Which operators carry a lower bound: 7 electrons in 6 orbitals of the radical C[Si](C)F

The radical C₂H₆FSi (SMILES C[Si](C)F, with its heavy atoms numbered from the left). Bond lengths in Å: C1–Si, Si–C3 1.90. We keep 7 electrons in 6 localized ROHF/6-31G orbitals of the doublet, and freeze the other 34. Filled in the mean field: 1 = σ(C1–Si), 2 = σ(Si–C3), 3 = p(F). Half filled: 4 = sp(Si). Empty: 5 = σ*(C1–Si), 6 = σ*(Si–C3).

Let a_p and b_p remove an up and a down electron from orbital p, and E_pq = a_p†a_q + b_p†b_q. Then H = Σ h_pq E_pq + ½ Σ (pq|rs) (E_pq E_rs − δ_qr E_ps) is defined by these rounded integrals, with h_pq = h_qp and (pq|rs) = (qp|rs) = (rs|pq). Any others are set to zero. That can drop small repulsion integrals, apart from their mean field, which we add to h. With that and the rounding, this H is only a model of the active space. Energies are in millihartree.
h11 = −2484, h22 = −2484, h33 = −2672, h44 = −2045, h55 = −1824, h66 = −1824, h12 = −88, h13 = 28, h14 = −8, h15 = 138, h16 = −36, h23 = −28, h24 = −8, h25 = 36, h26 = −138, h35 = 46, h36 = 46, h45 = −2, h46 = 2, h56 = 46
(11|11) = 572, (11|22) = 266, (11|33) = 234, (11|44) = 310, (11|55) = 471, (11|66) = 290, (22|22) = 572, (22|33) = 234, (22|44) = 310, (22|55) = 290, (22|66) = 471, (33|33) = 865, (33|44) = 262, (33|55) = 271, (33|66) = 271, (44|44) = 405, (44|55) = 313, (44|66) = 313, (55|55) = 434, (55|66) = 304, (66|66) = 434
(12|12) = 6, (14|14) = 29, (15|15) = 101, (16|16) = 16, (24|24) = 29, (25|25) = 16, (26|26) = 101, (35|35) = 12, (36|36) = 12, (45|45) = 31, (46|46) = 31, (56|56) = 23
(11|13) = 6, (11|14) = −41, (11|15) = 51, (11|16) = −15, (11|24) = 7, (11|25) = −36, (11|26) = 44, (11|34) = −5, (11|35) = 16, (11|45) = −54, (11|46) = −28, (11|56) = −18, (22|14) = 7, (22|15) = −44, (22|16) = 36, (22|23) = −6, (22|24) = −41, (22|25) = 15, (22|26) = −51, (22|34) = 5, (22|36) = 16, (22|45) = 28, (22|46) = 54, (22|56) = −18, (33|15) = −34, (33|26) = 34, (33|35) = −71, (33|36) = −71, (33|45) = 14, (33|46) = −14, (33|56) = 10, (44|12) = 10, (44|14) = 36, (44|15) = −38, (44|16) = −9, (44|24) = 36, (44|25) = 9, (44|26) = 38, (44|45) = 7, (44|46) = −7, (44|56) = 19, (55|14) = −28, (55|15) = 35, (55|16) = −6, (55|24) = 8, (55|25) = −23, (55|26) = 44, (55|35) = 10, (55|45) = −30, (55|46) = −16, (55|56) = −12, (66|14) = 8, (66|15) = −44, (66|16) = 23, (66|24) = −28, (66|25) = 6, (66|26) = −35, (66|36) = 10, (66|45) = 16, (66|46) = 30, (66|56) = −12
(12|15) = −13, (12|16) = 5, (12|25) = −5, (12|26) = 13, (12|56) = −5, (13|15) = 7, (14|15) = −33, (14|16) = −6, (14|24) = 9, (14|25) = 9, (14|56) = 14, (15|16) = −8, (15|25) = −5, (15|26) = −11, (15|45) = −24, (15|46) = 5, (15|56) = −5, (16|24) = −9, (16|26) = −5, (16|45) = 11, (16|46) = 10, (16|56) = −14, (23|26) = 7, (24|25) = 6, (24|26) = 33, (24|56) = 14, (25|26) = −8, (25|45) = 10, (25|46) = 11, (25|56) = 14, (26|45) = 5, (26|46) = −24, (26|56) = 5, (35|36) = 9, (45|46) = 13

E₀ is the lowest energy of this finite-basis H for 7 electrons with total spin 1/2. ⟨H⟩ is linear in the moments γ_pq = ⟨E_pq⟩ and Γ(pq|rs) = ⟨E_pq E_rs⟩ − δ_qr γ_ps, the spin-free one- and two-electron reduced density matrices (RDMs). As H is real, we can take the state to be real, with γ_pq = γ_qp and Γ(pq|rs) = Γ(rs|pq) = Γ(qp|sr). Minimizing ⟨H⟩ over all values of the moments that meet a chosen set of necessary conditions is a semidefinite program, and gives a lower bound (the variational 2-RDM method, or bootstrap).

Our operators are the excitations E_pq, the triplet excitations M_pq = √6 b_p†a_q, the singlet pairs S_pq = b_q a_p + b_p a_q, the triplet pairs T_pq = √6 a_q a_p, the hole pairs S† and T†, and c_p = √2 a_p and c†. The square roots only clear fractions. Averaging a state over all directions of its spin leaves γ and Γ unchanged, so we always do so, for trial states too. Then γ and Γ determine the averages of our operators' products. Normal ordering gives
⟨E_pq†E_rs⟩ = δ_pr γ_qs + Γ(qp|rs)
⟨M_pq†M_rs⟩ = 3δ_pr γ_qs − Γ(qp|rs) − 2Γ(qs|rp)
⟨S_pq†S_rs⟩ = Γ(pr|qs) + Γ(ps|qr)
For holes, add 2δ_pq w_rs + 2δ_rs w_pq − δ_ps w_rq − δ_rq w_ps to each Γ(pq|rs), where w = δ − γ.

The N-representability conditions that we impose are:
- Sum rules, two for the number of electrons and one for the total spin: R = Σ γ_pp − 7, R_pq = Σ_r Γ(pq|rr) − 6γ_pq and V = Σ Γ(pq|qp) + 12 are zero.
- Box bounds: 0 ≤ γ_pp ≤ 2, 0 ≤ Γ(pp|qq) ≤ 4, and any other γ is within ±1 and Γ within ±2.
- ⟨A†A⟩ ≥ 0 for each single operator A above.
- The square O†O has ⟨O†O⟩ ≥ 0 for every real combination O of the operators in a chosen basis, so that their moment matrix ⟨A†B⟩ is positive semidefinite. It has a block for each type of operator, and the constant 1 counts as type E. Complete blocks give the P (S, T), Q (S†, T†) and G (E, M) conditions.

This H is small enough to diagonalize, so we do that first. To make a trial state, we take the main kets of the exact lowest state, and optimize and round their amplitudes. This trial state, which we don't normalize, gives an upper bound. In its kets, pq creates the singlet pair a_p†b_q† + a_q†b_p†, pp creates a_p†b_p†, and a lone p creates a_p†.
ψ = 200|11 22 33 4⟩ − 15|11 33 66 4⟩ − 15|22 33 55 4⟩ + 6|11 33 44 6⟩ − 6|22 33 44 5⟩ − 5|11 33 66 2⟩ − 5|22 33 55 1⟩ − 2|11 25 33 6⟩ + 2|11 33 55 2⟩ − 2|11 33 55 4⟩ − 2|16 22 33 5⟩ − 2|16 33 44 2⟩ + 2|22 33 66 1⟩ − 2|22 33 66 4⟩ + 2|25 33 44 1⟩ + |11 33 56 4⟩ − |12 33 55 4⟩ − |12 33 66 4⟩ + |15 26 33 4⟩ + |22 33 56 4⟩
Its energy is U ≈ −10705.831, and its correlation energy, counted from its first ket, is 20. The orbitals hold 1.99, 1.99, 2.00, 1.00, 0.01 and 0.01 electrons. By the gap we mean U minus the lower bound, and by a gain or loss a rise or fall of the lower bound. We also use E₀ to judge our progress and decide when to stop.

We start with all 157 operators in the basis. The bound is then −10711.09, and the gap is 5.26. Adding the T1 and T2 conditions as well, ⟨O†O + OO†⟩ ≥ 0 for every cubic O, would leave 0.968. The question is which of our operators the bound needs, if we let the gap grow to a limit of about 15. Choices are made before rounding, and ties or very near ties are broken arbitrarily. Gains, losses and computed bounds follow from the rounded gaps, so a very small gain or loss shows as zero. Moments, matrix entries, weights and other diagnostics are each rounded from unrounded values, so they can disagree in the last digits, or show as zero when small. Numbers are computed in floating point unless they are called proved. Proved bounds are rounded outwards, and the windows between them come from the printed numbers, as do percentages. By the minimizer we mean the optimal moments, taken near their analytic centre if they aren't unique.

Leaving aside the smallest blocks:
block | operators | gap without it | gap with no other block
E | 37 | 12.66 | 42.5
M | 36 | 7.71 | 501
S | 21 | 7.85 | 2751
S† | 21 | 9.09 | 2257
T | 15 | 5.26 | 10100
T† | 15 | 5.31 | 9523

The dual solution is a certificate: it writes ⟨H⟩ as the bound plus nonnegative terms, such as weighted squares. A term's slack is its value in ψ, so the slacks add up to the gap and show where the bound, or ψ, falls short. In a tight certificate, an operator's square can therefore have a large weight only if the operator nearly annihilates ψ. A certificate's split into squares isn't unique, so squares that we quote in different places can come from different splits.

These are some of the certificate's main squares:
weight | operator | slack
102 | E15 + 0.7 E11 + 0.68 E55 − 1.13 + … | 0.3
100 | E22 + 0.92 E66 − 0.74 E26 − 1.2 + … | 0.5
90 | M15 + 0.22 M55 − 0.17 M45 − 0.11 M14 + … | 0.6
90 | M26 − 0.22 M66 − 0.17 M46 + 0.11 M24 + … | 0.6
67 | S11† + 0.19 S15† + 0.15 S12† + 0.09 S26† + … | 0.3
67 | S22† − 0.2 S26† + 0.14 S12† − 0.11 S15† + … | 0.3
The sum E11 + E55 counts the electrons in σ(C1–Si) and σ*(C1–Si) together, and that number fluctuates much less than its parts: its variance is 0.0034 in ψ, against 0.028 for E11 alone.
The sum E22 + E66 counts the electrons in σ(Si–C3) and σ*(Si–C3) together, and that number fluctuates much less than its parts: its variance is 0.0034 in ψ, against 0.028 for E22 alone.
Since M15 takes an electron from the nearly empty σ*(C1–Si), it nearly annihilates ψ, and its square averages to only 0.039 there.

Losses from leaving out sum rules instead: the R_pp → 0.02; the other R_pq → 0.00; the spin rules → 0.04; all but R → 0.08.

We first remove the whole of blocks T, T†, c and c†, which leaves a gap of 5.31. We then try removing each operator in turn, and drop E33, E43, M13, M33, M43, S13, S23, S34, S35, S36, S13†, S23† and S34†, which add little. That leaves a gap of 5.38. From here we remove one operator at a time. Removing an operator is like adding an infinite ε to its diagonal entry in the moment matrix. As ε grows, the bound falls at the rate Z, the operator's diagonal entry in the certificate's Gram matrix. But Z shrinks as other operators take over, at first over the range r = −Z/(dZ/dε). So Zr is a rough guide to the loss. It is usually too low, and far too low if the others can't take over fully. One extra solve gives Z and r for every operator, from the interior-point solver's Hessian on the central path at a barrier weight of gap/200. The first time, we try every removal by solving again. After that we try the four with the least Zr, five at random, and those that lost least when last tried. We take the one that loses least, and the tables show it with a random sample of the others that we tried.

Next we remove these, with the gap after each: E63 → 5.38; E53 → 5.39; E23 → 5.40; S16 → 5.41; S25 → 5.42; E13 → 5.43; E44 → 5.45; S12 → 5.47; M23 → 5.49; M56 → 5.54; M25 → 5.58; S15 → 5.63; S26 → 5.65; M16 → 5.69; S46 → 5.71.

With 87 operators left, the gap is 5.71. We try 8 removals.
operator | Z | r | Zr | loss
E14 | 28 | 0.024 | 0.67 | 1.44
E24 | 29 | 0.025 | 0.73 | 1.82
M24 | 2.3 | 0.029 | 0.067 | 0.11
M31 | 11 | 0.010 | 0.11 | 1.95
M34 | 10 | 0.014 | 0.14 | 0.78
M65 | 1.8 | 0.028 | 0.050 | 0.05
S33 | 0.021 | 2.6 | 0.055 | 0.05
S45 | 7.3 | 0.0085 | 0.062 | 0.07
We remove S33, which takes a singlet pair from p(F).

Next we remove these, with the gap after each: M65 → 5.80; S45 → 5.86.

With 84 operators left, the gap is 5.86. We try 10 removals, and show 7.
operator | Z | r | Zr | loss
E15 | 115 | 0.0042 | 0.48 | 1.52
E34 | 12 | 0.0050 | 0.060 | 1.60
E35 | 24 | 0.0068 | 0.16 | 4.20
M42 | 0.25 | 1.7 | 0.43 | 0.77
M53 | 0.019 | 4.2 | 0.080 | 0.11
S16† | 6.8 | 0.010 | 0.068 | 0.06
S26† | 48 | 0.0022 | 0.11 | 0.33
We remove S16†, which puts a singlet pair into σ(C1–Si) and σ*(Si–C3).
The new minimizer has Γ(13|63) = −0.011 (0.000 in ψ; coefficient 0 in ⟨H⟩). For A = S33† and B = S16†,
⟨A†A⟩ = 4 − 4γ33 + 2Γ(33|33) = 0.002
⟨A†B⟩ = 2Γ(13|63) = −0.023, ⟨B†B⟩ = 2 − γ11 − γ66 + Γ(11|66) + Γ(16|61) = 0.011
So O = A + 0.8B has ⟨O†O⟩ = −0.028, against 0.0093 in ψ.

Next we remove S25†, which leaves a gap of 5.98.

With 82 operators left, the gap is 5.98. We try 16 removals, and show 6.
operator | Z | r | Zr | loss
E54 | 0.45 | 0.59 | 0.27 | 0.37
M14 | 2.9 | 0.032 | 0.093 | 0.15
M35 | 20 | 0.012 | 0.24 | 2.81
M42 | 0.27 | 1.8 | 0.49 | 0.88
M53 | 0.018 | 4.2 | 0.076 | 0.10
S36† | 24 | 0.0049 | 0.12 | 92.2
We remove M53, which moves an electron from p(F) to σ*(C1–Si) and flips its spin.
The new minimizer has Γ(33|55) = 0.036 (0.029 in ψ) and Γ(33|56) = 0.000 (−0.004 in ψ; coefficient 20 in ⟨H⟩, counting every term with this moment). For A = M35, B = M36, C = M53 and D = M63,
⟨A†A⟩ = 3γ55 − 2Γ(33|55) − Γ(35|53) = 0.0027
⟨A†B⟩ = 3γ56 − 2Γ(33|56) − Γ(35|63) = −0.00042, ⟨B†B⟩ = 3γ66 − 2Γ(33|66) − Γ(36|63) = 0.0026
⟨A†C⟩ = −3Γ(35|35) = 0.086, ⟨B†C⟩ = −3Γ(35|36) = 0.057, ⟨C†C⟩ = 3γ33 − 2Γ(33|55) − Γ(35|53) = 5.94
⟨A†D⟩ = −3Γ(35|36) = 0.057, ⟨B†D⟩ = −3Γ(36|36) = 0.072, ⟨C†D⟩ = −2Γ(33|56) − Γ(35|63) = 0.00, ⟨D†D⟩ = 3γ33 − 2Γ(33|66) − Γ(36|63) = 5.94
So O = A + 0.9B − 0.02C − 0.02D has ⟨O†O⟩ = −0.0016, against 0.0048 in ψ.

Next we remove these, with the gap after each: M63 → 6.16; M14 → 6.28; M24 → 6.43; M45 → 6.58.

With 77 operators left, the gap is 6.58. We try 11 removals, and show 8.
operator | Z | r | Zr | loss
E34 | 11 | 0.0063 | 0.069 | 1.86
E66 | 100 | 0.023 | 2.3 | 13.73
M44 | 0.028 | 3.1 | 0.087 | 0.15
M46 | 2.0 | 0.040 | 0.080 | 0.15
S14 | 0.44 | 0.66 | 0.29 | 0.48
S12† | 12 | 0.0061 | 0.073 | 0.77
S36† | 21 | 0.0065 | 0.14 | 102.6
S56† | 0.25 | 2.6 | 0.65 | 36.1
We remove M44, which flips the spin in sp(Si).

Next we remove M46, which leaves a gap of 6.85.

With 75 operators left, the gap is 6.85. We try 9 removals, and show 7.
operator | Z | r | Zr | loss
E34 | 11 | 0.0069 | 0.076 | 1.87
M34 | 11 | 0.021 | 0.23 | 1.13
M41 | 0.27 | 1.7 | 0.46 | 0.89
M52 | 0.025 | 4.4 | 0.11 | 0.12
M55 | 23 | 0.0091 | 0.21 | 0.19
M61 | 0.025 | 4.4 | 0.11 | 0.12
S12† | 11 | 0.0062 | 0.068 | 0.76
We remove M52, which moves an electron from σ(Si–C3) to σ*(C1–Si) and flips its spin.
The new minimizer has Γ(55|55) = 0.020 (0.013 in ψ) and Γ(22|55) = 0.019 (0.028 in ψ). For A = M55, B = M22, C = M12 and D = M52,
⟨A†A⟩ = 3γ55 − 3Γ(55|55) = 0.00051
⟨A†B⟩ = −Γ(22|55) − 2Γ(25|52) = −0.00005, ⟨B†B⟩ = 3γ22 − 3Γ(22|22) = 0.0026
⟨A†C⟩ = −Γ(12|55) − 2Γ(15|52) = 0.0021, ⟨B†C⟩ = −3Γ(12|22) = −0.0083, ⟨C†C⟩ = 3γ22 − 2Γ(11|22) − Γ(12|21) = 0.039
⟨A†D⟩ = 3γ25 − 3Γ(25|55) = −0.051, ⟨B†D⟩ = −3Γ(22|25) = 0.056, ⟨C†D⟩ = −Γ(12|25) − 2Γ(15|22) = 0.02, ⟨D†D⟩ = 3γ22 − 2Γ(22|55) − Γ(25|52) = 5.91
So O = A − 0.8B − 0.2C + 0.02D has ⟨O†O⟩ = −0.0013, against 0.012 in ψ.

Next we remove these, with the gap after each: M61 → 7.08; M55 → 7.26.

With 72 operators left, the gap is 7.26. We try 13 removals, and show 7.
operator | Z | r | Zr | loss
M12 | 4.6 | 0.051 | 0.23 | 0.30
M21 | 3.9 | 0.055 | 0.21 | 0.21
M66 | 19 | 0.0083 | 0.16 | 0.18
S12† | 12 | 0.0067 | 0.080 | 0.79
S14† | 17 | 0.020 | 0.34 | 0.44
S24† | 18 | 0.021 | 0.38 | 0.54
S33† | 172 | 0.069 | 12 | 322
We remove M66, which flips the spin in σ*(Si–C3). That makes E26 matter more: its loss rises from 37.3 to 50.1.
The new minimizer has Γ(16|61) = −0.004 (−0.013 in ψ; coefficient 16 in ⟨H⟩) and Γ(66|66) = 0.020 (0.013 in ψ). For A = M66 and B = M11,
⟨A†A⟩ = 3γ66 − 3Γ(66|66) = 0
⟨A†B⟩ = −Γ(11|66) − 2Γ(16|61) = −0.011, ⟨B†B⟩ = 3γ11 − 3Γ(11|11) = 0.003
So O = A + 0.9B has ⟨O†O⟩ = −0.017, against 0.0065 in ψ.

With 71 operators left, the gap is 7.44. We try 18 removals, and show 7.
operator | Z | r | Zr | loss
E11 | 113 | 0.027 | 3.1 | 82.3
E14 | 38 | 0.033 | 1.3 | 9.74
E34 | 17 | 0.0082 | 0.14 | 2.19
E46 | 54 | 0.044 | 2.4 | 58.2
M12 | 4.3 | 0.057 | 0.25 | 0.29
M31 | 12 | 0.018 | 0.22 | 3.99
S11 | 0.26 | 1.0 | 0.26 | 0.41
We remove M12, which moves an electron from σ(Si–C3) to σ(C1–Si) and flips its spin.
The new minimizer has γ12 = 0.009 (0.003 in ψ; coefficient −176 in ⟨H⟩) and Γ(12|22) = 0.006 (0.002 in ψ; coefficient 0 in ⟨H⟩). For A = M22, B = M11 and C = M12,
⟨A†A⟩ = 3γ22 − 3Γ(22|22) = 0.001
⟨A†B⟩ = −Γ(11|22) − 2Γ(12|21) = −0.002, ⟨B†B⟩ = 3γ11 − 3Γ(11|11) = 0.002
⟨A†C⟩ = −3Γ(12|22) = −0.019, ⟨B†C⟩ = 3γ12 − 3Γ(11|12) = 0.017, ⟨C†C⟩ = 3γ22 − 2Γ(11|22) − Γ(12|21) = 0.043
So O = A − 0.8B + 0.6C has ⟨O†O⟩ = −0.018, against 0.014 in ψ.

Next we remove these, with the gap after each: M21 → 8.04; S11 → 8.36; S24 → 8.56; S14 → 8.61.

With 66 operators left, the gap is 8.61. We try 11 removals, and show 9.
operator | Z | r | Zr | loss
E34 | 16 | 0.0093 | 0.15 | 2.04
E42 | 0.71 | 0.68 | 0.48 | 0.77
E54 | 0.95 | 0.86 | 0.82 | 1.36
M22 | 23 | 0.025 | 0.58 | 1.00
S22 | 0.077 | 1.5 | 0.12 | 0.11
S56 | 6.3 | 0.026 | 0.16 | 0.76
S14† | 24 | 0.027 | 0.65 | 0.82
S24† | 24 | 0.027 | 0.65 | 0.83
S35† | 24 | 0.0081 | 0.19 | 108.6
We remove S22, which takes a singlet pair from σ(Si–C3).
The new minimizer has Γ(46|46) = −0.0111 (0.000 in ψ; coefficient 31 in ⟨H⟩), Γ(45|45) = −0.0111 (0.000 in ψ; coefficient 31 in ⟨H⟩), Γ(22|22) = 1.98, Γ(24|24) = 0.001, Γ(25|25) = −0.052, Γ(26|26) = −0.169, Γ(44|44) = 0.0118, Γ(55|55) = 0.021, Γ(56|56) = 0.0014 and Γ(66|66) = 0.0210. For O = S44 + S66 + 0.5 S55 + 0.1 S22,
⟨O†O⟩ = 2Γ(44|44) + 2Γ(66|66) + 0.5Γ(55|55) + 0.02Γ(22|22) + 4Γ(46|46) + 2Γ(45|45) + 0.4Γ(24|24) + 2Γ(56|56) + 0.4Γ(26|26) + 0.2Γ(25|25) = 0.116 (diagonal) − 0.141 (cross terms) = −0.025, against 0.021 in ψ.

With 65 operators left, the gap is 8.72. We try 10 removals, and show 7.
operator | Z | r | Zr | loss
E34 | 16 | 0.010 | 0.16 | 2.03
E42 | 0.71 | 0.68 | 0.48 | 0.77
E54 | 0.95 | 0.87 | 0.83 | 1.36
E64 | 0.95 | 0.87 | 0.83 | 1.36
S56 | 5.4 | 0.027 | 0.15 | 0.80
S12† | 28 | 0.0081 | 0.23 | 0.78
S35† | 23 | 0.0083 | 0.19 | 108.6
We remove E42, which moves an electron from σ(Si–C3) to sp(Si).
The new minimizer has Γ(24|35) = −0.06 (0.00 in ψ; coefficient 0 in ⟨H⟩) and Γ(35|53) = −0.020 (−0.014 in ψ; coefficient 12 in ⟨H⟩). For A = E35, B = E15 and C = E42,
⟨A†A⟩ = γ55 + Γ(35|53) = 0.0017
⟨A†B⟩ = Γ(15|53) = 0.004, ⟨B†B⟩ = γ55 + Γ(15|51) = 0.021
⟨A†C⟩ = Γ(24|35) = −0.065, ⟨B†C⟩ = Γ(15|24) = 0.06, ⟨C†C⟩ = γ22 + Γ(24|42) = 0.98
So O = A − 0.3B + 0.1C has ⟨O†O⟩ = −0.0056, against 0.011 in ψ.

With 64 operators left, the gap is 9.49. We try 20 removals, and show 8.
operator | Z | r | Zr | loss
E41 | 0.82 | 0.70 | 0.57 | 0.93
E61 | 0.37 | 1.4 | 0.52 | 1.06
M41 | 0.29 | 2.0 | 0.58 | 1.05
M51 | 0.63 | 3.2 | 2.0 | 2.14
S14† | 21 | 0.028 | 0.59 | 0.76
S15† | 30 | 0.012 | 0.36 | 1.12
S55† | 0.83 | 1.7 | 1.4 | 26.6
S66† | 1.0 | 1.9 | 1.9 | 27.2
We remove S14†, which puts a singlet pair into σ(C1–Si) and sp(Si). That makes the constant matter more: its loss rises from 72.3 to 111.4.
The new minimizer has γ44 = 1.010 (1.000 in ψ) and γ14 = 0.006 (0.002 in ψ; coefficient −16 in ⟨H⟩). For A = S14†, B = S44† and C = S15†,
⟨A†A⟩ = 2 − γ11 − γ44 + Γ(11|44) + Γ(14|41) = 0.008
⟨A†B⟩ = −2γ14 + 2Γ(14|44) = −0.019, ⟨B†B⟩ = 4 − 4γ44 + 2Γ(44|44) = 0.002
⟨A†C⟩ = −γ45 + Γ(11|45) + Γ(14|51) = 0.015, ⟨B†C⟩ = 2Γ(14|54) = 0.002, ⟨C†C⟩ = 2 − γ11 − γ55 + Γ(11|55) + Γ(15|51) = 0.01
So O = A + 0.9B − 0.7C has ⟨O†O⟩ = −0.043, against 0.0059 in ψ.

With 63 operators left, the gap is 10.25. We try 10 removals, and show 7.
operator | Z | r | Zr | loss
E21 | 35 | 0.084 | 2.9 | 5.95
E25 | 54 | 0.10 | 5.4 | 62.0
E26 | 145 | 0.031 | 4.5 | 51.6
E41 | 0.86 | 0.73 | 0.63 | 0.83
E66 | 116 | 0.078 | 9.0 | 345
S56 | 7.1 | 0.028 | 0.20 | 0.90
S24† | 25 | 0.034 | 0.85 | 0.98
We remove E41, which moves an electron from σ(C1–Si) to sp(Si).
The new minimizer has Γ(14|36) = −0.05 (0.00 in ψ; coefficient 0 in ⟨H⟩) and Γ(36|63) = −0.022 (−0.014 in ψ; coefficient 12 in ⟨H⟩). For A = E36, B = E25, C = E16 and D = E41,
⟨A†A⟩ = γ66 + Γ(36|63) = 0.0018
⟨A†B⟩ = Γ(25|63) = 0.0006, ⟨B†B⟩ = γ55 + Γ(25|52) = 0.009
⟨A†C⟩ = Γ(16|63) = 0.0016, ⟨B†C⟩ = Γ(16|52) = 0.0056, ⟨C†C⟩ = γ66 + Γ(16|61) = 0.010
⟨A†D⟩ = Γ(14|36) = −0.051, ⟨B†D⟩ = Γ(14|25) = −0.063, ⟨C†D⟩ = Γ(14|16) = 0.043, ⟨D†D⟩ = γ11 + Γ(14|41) = 0.98
So O = A + 0.8B − 0.7C + 0.1D has ⟨O†O⟩ = −0.012, against 0.0074 in ψ.

Next we remove M22, which leaves a gap of 11.89.

With 61 operators left, the gap is 11.89. We try 12 removals, and show 7.
operator | Z | r | Zr | loss
E34 | 19 | 0.032 | 0.61 | 87.4
M11 | 17 | 0.036 | 0.61 | 0.78
M32 | 5.7 | 0.075 | 0.43 | 30.6
S55 | 3.9 | 0.12 | 0.47 | 1.15
S12† | 4.0 | 0.052 | 0.21 | 36.1
S24† | 27 | 0.038 | 1.0 | 2.11
S35† | 21 | 0.019 | 0.40 | 129.2
We remove M11, which flips the spin in σ(C1–Si).
The new minimizer has Γ(13|51) = −0.052 (0.00 in ψ; coefficient 14 in ⟨H⟩), γ11 = 1.968, γ55 = 0.024, Γ(11|11) = 1.968, Γ(11|35) = −0.02, Γ(33|55) = 0.04 and Γ(35|53) = −0.02. For O = M11 − M35,
⟨O†O⟩ = [3γ11 − 3Γ(11|11)] + [3γ55 − 2Γ(33|55) − Γ(35|53)] + 2[Γ(11|35) + 2Γ(13|51)] = 0.00 + 0.01 − 0.25 = −0.24, against 0.005 in ψ.

Next we remove S56, which leaves a gap of 13.60.

With 59 operators left, the gap is 13.60. We try 11 removals, and show 7.
operator | Z | r | Zr | loss
E24 | 51 | 0.067 | 3.4 | 227.4
E54 | 1.4 | 0.85 | 1.2 | 1.75
E64 | 1.5 | 1.0 | 1.5 | 2.59
M32 | 4.0 | 0.11 | 0.44 | 29.2
M54 | 0.30 | 3.6 | 1.1 | 1.79
S55 | 4.2 | 0.11 | 0.46 | 0.87
S55† | 0.65 | 2.3 | 1.5 | 26.4
We remove S55, which takes a singlet pair from σ*(C1–Si).
The new minimizer has Γ(45|45) = −0.095 (0.00 in ψ; coefficient 31 in ⟨H⟩), Γ(44|44) = 0.04 and Γ(55|55) = 0.02. For O = S55 + 0.9 S44,
⟨O†O⟩ = 2Γ(55|55) + 1.62Γ(44|44) + 3.6Γ(45|45) = 0.04 + 0.06 − 0.34 = −0.24, against 0.033 in ψ.

Every removal that we try now would take the gap past our limit, so we stop. A check of all the removals shows that the cheapest, of S44, would raise it to 15.13. We end with these 58 operators, for which the bound is −10720.30 and the gap is 14.47:
Block E: all but E13, E23, E33, E41, E42, E43, E44, E53 and E63
Block M: M15, M26, M31, M32, M34, M35, M36, M41, M42, M51, M54, M62, M64
Block S: S44, S66
Block S†: all but S13†, S14†, S16†, S23†, S25† and S34†

Losses don't add. Two operators that can stand in for each other lose more together than the sum, and two that need each other lose less. We try a random 40 of the 1075 pairs that share an orbital or a block. These are the three that lose most relative to the sum, the two that lose least, and three more at random:
A | B | without A | without B | without both
E16 | E46 | 121.8 | 60.1 | 210.2
E16 | E65 | 121.8 | 102.1 | 273.7
E24 | E65 | 227.3 | 102.1 | 273.5
E25 | S22† | 85.3 | 61.9 | 178.9
E45 | S44† | 73.5 | 155.8 | 293
M32 | M36 | 29.3 | 37.6 | 66.4
M32 | S33† | 29.3 | 362 | 366
M62 | M64 | 2.86 | 1.42 | 3.50

The sum-of-squares certificate for the conditions that we chose, rounded to rational numbers and verified in exact arithmetic, proves E₀ ≥ −10720.30. These are some of its main squares:
weight | operator | slack
166 | E26 − 0.37 E66 + 0.35 E32 + 0.41 + … | 0.8
159 | E15 + 0.41 E55 + 0.36 E11 − 0.56 + … | 0.7
112 | E22 + 0.89 E66 − 0.41 E21 − 1.55 + … | 1.1
84 | M15 − 0.14 M35 − 0.09 M26 − 0.09 M51 + … | 0.7
73 | M26 + 0.15 M36 − 0.09 M62 − 0.06 M42 + … | 0.6
68 | S22† − 0.34 S36† − 0.29 S26† + 0.21 S11† + … | 0.7
Since E26 takes an electron from the nearly empty σ*(Si–C3), it nearly annihilates ψ, and its square averages to only 0.013 there.

With the trial state, we have proved −10720.30 ≤ E₀ ≤ −10705.83, a window of 14.47, or 72% of ψ's correlation energy. Our earlier diagonalization gave E₀ ≈ −10706.57, so the lower bound is off by 13.73 and the upper by 0.74.